Delsarte–Yudin bounds for 110 particles on the sphere S⁶ with the Gaussian core exp(−2r²)

N = 110 classical particles lie on the unit sphere in ℝ⁷, and r is the chord between two. The energy E sums exp(−2r²) over all 5995 pairs, and E₀ is its minimum.

Bounds are rounded outwards (lower ones down, upper ones up). Gaps come from the printed bounds, and shares of the gap are rounded so that they add up.

With t = x·y = 1 − r²/2, a pair has f(t) = exp(4t − 4). The zonal polynomials of S⁶ are P₁ = t, P₂ = (7t² − 1)/6, P₃ = (3t³ − t)/2, P₄ = (33t⁴ − 18t² + 1)/16, P₅ = (143t⁵ − 110t³ + 15t)/48, P₆ = (143t⁶ − 143t⁴ + 33t² − 1)/32, … By the addition theorem, each structure factor S_k = 1 + (1/55) Σ_pairs P_k(t) is a sum of squares. For h = Σ c_k P_k,
E = 6050 c₀ − 55 h(1) + Σ_pairs (f − h) + 55 Σ_(k≥1) c_k S_k,
so E₀ ≥ 6050 c₀ − 55 h(1) if h ≤ f and c₁, c₂, … ≥ 0.

Where should h touch f? The uniform moments are ⟨t^j⟩ = 0, 1/7, 0, 1/21, 0, 5/231, … If S₁ to S_m vanished, a particle's 109 partners would have Σ t^j = 110⟨t^j⟩ − 1 = −1, 103/7, −1, 89/21, −1, 29/21, … up to j = m. Rule m, the Gauss or Radau quadrature for these sums, puts w partners at each root t of a polynomial. As f's derivatives are nonnegative, its Hermite interpolant there is an h ≤ f. Each has c_k ≥ 0, and proves E₀ ≥ 55 Σ w f. The last column is the rule's own 1 + Σ w P_(m+1)(t), which no real configuration can make negative. All entries are calculated from the unrounded t and w.
m | polynomial | t (w) | f(t) | lower bound | S_(m+1)
1 | 109t + 1 | −0.009 (109) | 0.01766 | 105 | −17
2 | (t + 1)(63t − 8) | −1 (13.17), 0.127 (95.83) | 0.0003355, 0.03044 | 160.6 | −18
3 | 119t² + 7t − 16 | −0.397 (51.5), 0.338 (57.5) | 0.003738, 0.07092 | 234.8 | −4.5
4 | (t + 1)(72t² − 9t − 8) | −1 (2.69), −0.277 (60.46), 0.402 (45.85) | 0.0003355, 0.006057, 0.09132 | 250.47 | −3.9
5 | 225t³ + 63t² − 61t − 7 | −0.631 (16.97), −0.107 (57.41), 0.459 (34.62) | 0.001466, 0.01192, 0.1148 | 257.50 | 0.076
At m = 6 the rule needs w = −0.076 at t = −1. Rule 5 has S₇ = 3.2, S₈ = 2.1, S₉ = −0.78, S₁₀ = 0.54, S₁₁ = 1.6.

For an explicit h of degree 5, round the nodes to −0.6, −0.6, −0.1, −0.1, 0.5, 0.5 (doubled where h is tangent). Calculated unrounded and shown to 6 decimals, f's divided differences are
order 0: 0.001662, 0.001662, 0.012277, 0.012277, 0.135335, 0.135335
order 1: 0.006646, 0.021232, 0.049109, 0.205097, 0.541341
order 2: 0.029171, 0.055756, 0.259979, 0.560408
order 3: 0.05317, 0.185657, 0.500715
order 4: 0.120443, 0.286416
order 5: 0.150884
h = 0.001662 + 0.006646(t + 0.6) + 0.029171(t + 0.6)² + 0.05317(t + 0.6)²(t + 0.1) + 0.120443(t + 0.6)²(t + 0.1)² + 0.150884(t + 0.6)²(t + 0.1)²(t − 0.5)
= 0.018227 + 0.071496t + 0.138416t² + 0.208211t³ + 0.256239t⁴ + 0.150884t⁵
= 0.050202 + 0.163761 P₁ + 0.238443 P₂ + 0.216184 P₃ + 0.124237 P₄ + 0.050646 P₅.
Here f − h = (t + 0.6)²(t + 0.1)²(t − 0.5)² f⁽⁶⁾(ξ)/720 ≥ 0, h(1) = 0.843473 and E₀ ≥ 257.3.

Rule 5 violates S₉ ≥ 0. Linear programs go further, with h ≤ f proved in interval arithmetic.
degree | k > 5 held at S_k ≈ 0 | nearest shells t (w) with w ≥ 0.01, uncertified | lower bound | next S_k ≤ −0.002 (k ≤ 20) | seconds
9 | 9 | −0.442 (14.29), −0.071 (52.06), 0.465 (33.32) | 257.776 | – | 0.06

The best of 529 numerical descents has, numerically, 110 inequivalent sites, with t from −0.838 to 0.633. Its verified energy gives 257.776 ≤ E₀ ≤ 258.692. Random positions average 306.90, so the correlation energy (the amount that the upper bound saves) is 48.21. Relative to the correlation energy, the gap is 319% at degree 1, 203% at 2, 50% at 3, 17% at 4, 2.5% at 5 and 1.9% at 9.

Of the remaining gap of 0.916, Σ (f − h) supplies 65.2% (all shares are uncertified, and from unrounded values). Here the trial's pairs are assigned to the relaxed optimum's nearest shell in t:
r | partners, relaxed | partners, trial | share of gap
1.035 | 33.3 | 34.69 | 47.3%
1.464 | 52.1 | 47.56 | 12.8%
1.698 | 14.3 | 17.85 | 1.4%
1.840 | 9.32 | 8.89 | 3.7%
The S_k supply 34.8%. Forbidding P_k at degree 9 adds the last column to the relative gap. A 0 means zero within the solvers' tolerance.
k | c_k | relaxed S_k | trial S_k | share of gap | loss
1 | 0.162 | 0 | 8.0×10⁻⁸ | under 0.1% | 497%
2 | 0.235 | 0 | 5.8×10⁻⁵ | 0.1% | 285%
3 | 0.208 | 0 | 0.00027 | 0.3% | 171%
4 | 0.118 | 0 | 0.0027 | 1.9% | 42%
5 | 0.0432 | 0 | 0.026 | 6.7% | 12%
6 | 0 | 0.38 | 1.0 | 0% | 0
7 | 0 | 2.8 | 2.2 | 0% | 0
8 | 0 | 1.9 | 1.1 | 0% | 0
9 | 0.00689 | 0 | 0.62 | 25.8% | 0.56%

No slack term can exceed the gap, so a ground state has S₁ ≤ 0.916/(55c₁) ≤ 0.11, or |Σx| ≤ 3.5.